Γ₈⊗t₂ Jahn–Teller model: lowest level of a sector

An electronic quartet is coupled to three degenerate vibrations aᵢ through Hermitian 4×4 matrices with ΓᵢΓₖ + ΓₖΓᵢ = 2δᵢₖ. Their number of quanta, N = Σaᵢ†aᵢ, has no cut-off, and in units of one quantum
H = N + 1.5ΣᵢΓᵢ(aᵢ + aᵢ†).
Enclose the lowest energy E among the states that H connects to a state with no quanta.

Bounds are rounded outwards (lower ones down, upper ones up). Gaps, misses and percentage errors come from the printed numbers.

With A = ΣΓᵢaᵢ, anticommutation gives AA† + A†A = 2N + 3. So repeated A† generates a chain from N = 0, along which A†A takes the values 0, 3, 2, 5, 4, …. In this chain d(n) = ⟨n|H|n⟩ and β(n) = ⟨n−1|H|n⟩², counting sites from 0.
d(2j) = 2j, β(2j) = 2.25(2j).
d(2j+1) = 2j + 1, β(2j+1) = 2.25(2j+3).
Thus d = 0, 1, 2, 3, 4, 5, 6, 7, … and β = 0, 6.75, 4.5, 11.25, 9, 15.75, 13.5, 20.25, ….

For any weight q > 0, a link can lower the energy by at most qψ(n)² + (β/q)ψ(n−1)², by a completed square. So H ≥ diag R, with R(n) = d(n) − q(n) − β(n+1)/q(n+1) and q(0) = 0. The weights q(2j) = 2j and q(2j+1) = 0.75(2j+3) give
R(2j) = 2j − 2j − 3 = −3,
R(2j+1) = 2j + 1 − 0.75(2j+3) − 2.25 = 0.5j − 3.5.
So R = −3, −3.5, −3, −3, −3, … and E ≥ R(1) = −3.5.

Now keep sites 0 to 10 exact. For the tail, q(2j) = 0.9(2j) and q(2j+1) = 0.75(2j+3) give
R(2j) = 2j − 0.9(2j) − 3 = 0.2j − 3,
R(2j+1) = 2j + 1 − 0.75(2j+3) − 2.5 = 0.5j − 3.75.
Beyond site 10, R(n) ≥ R(12) = −1.8 ≥ x = −3.098, so there the pivots of H − x, eliminated inwards by p(n) = d(n) − x − β(n+1)/p(n+1), are at least q(n). From q(11) = 9.75, rounding down:
p(10): 13.098 − 29.25/9.75 → 10.098
p(9): 12.098 − 22.5/10.098 → 9.869
p(8): 11.098 − 24.75/9.869 → 8.59
p(7): 10.098 − 18/8.59 → 8.002
p(6): 9.098 − 20.25/8.002 → 6.567
p(5): 8.098 − 13.5/6.567 → 6.042
p(4): 7.098 − 15.75/6.042 → 4.491
p(3): 6.098 − 9/4.491 → 4.093
p(2): 5.098 − 11.25/4.093 → 2.349
p(1): 4.098 − 4.5/2.349 → 2.182
p(0): 3.098 − 6.75/2.182 → 0.004
All are positive, so E ≥ −3.098. The state ψ = (42, −50, 45, −37, 25, −16, 9, −5, 2, −1) has Σψ² = 8650 and Σdψ² = 2500 + 4050 + 4107 + 2500 + 1280 + 486 + 175 + 32 + 9 = 15139, and the links subtract 2(2100√6.75 + 2250√4.5 + 1665√11.25 + 925√9 + 400√15.75 + 144√13.5 + 45√20.25 + 10√18 + 2√24.75) ≥ 41919.8, so ⟨H⟩ ≤ (15139 − 41919.8)/8650 ≤ −3.096.

The coupling lowers the level by S = d(0) − E ≈ 3.10. Each row is a separate certificate, whose pivots keep more digits than the worked ones.
last site kept | lower (pivots) | upper (chain cut there) | gap/S | time
1 | −3.46 | −2.14 | 0.43 | 3 ms
3 | −3.20 | −2.87 | 0.11 | 4 ms
5 | −3.113 | −3.056 | 0.018 | 3 ms
8 | −3.0972 | −3.0954 | 5.8e-4 | 5 ms
11 | −3.096698 | −3.096682 | 5.2e-6 | 4 ms
14 | −3.096694839 | −3.096694756 | 2.7e-8 | 3 ms

The bound −3.5 misses by 13% of S, of which 92.8% is ⟨R⟩ − R(1) and 7.2% the dropped squares. Uncertified, ⟨N⟩ ≈ 1.76.

Second-order perturbation theory about site 0 gives 0 − 6.75/1 ≈ −6.750, which is too low by 118% of S. Fourth order adds (6.75/1²)(6.75/1 − 4.5/2) ≈ 30.375, and the sum, 23.625, is too high by 862% of S.

With the couplings scaled by λ, new round weights, and the miss and S taken from each row's upper bound:
λ | bound from the least R | E | its miss/S
0.25 | −0.3750 | [−0.3473, −0.3472] | 8.0%
0.5 | −1.1250 | [−1.0704, −1.0703] | 5.1%
1.5 | −6.875 | [−6.005, −6.004] | 15%
2 | −10.700 | [−9.970, −9.969] | 7.3%
3 | −22.25 | [−21.24, −21.23] | 4.8%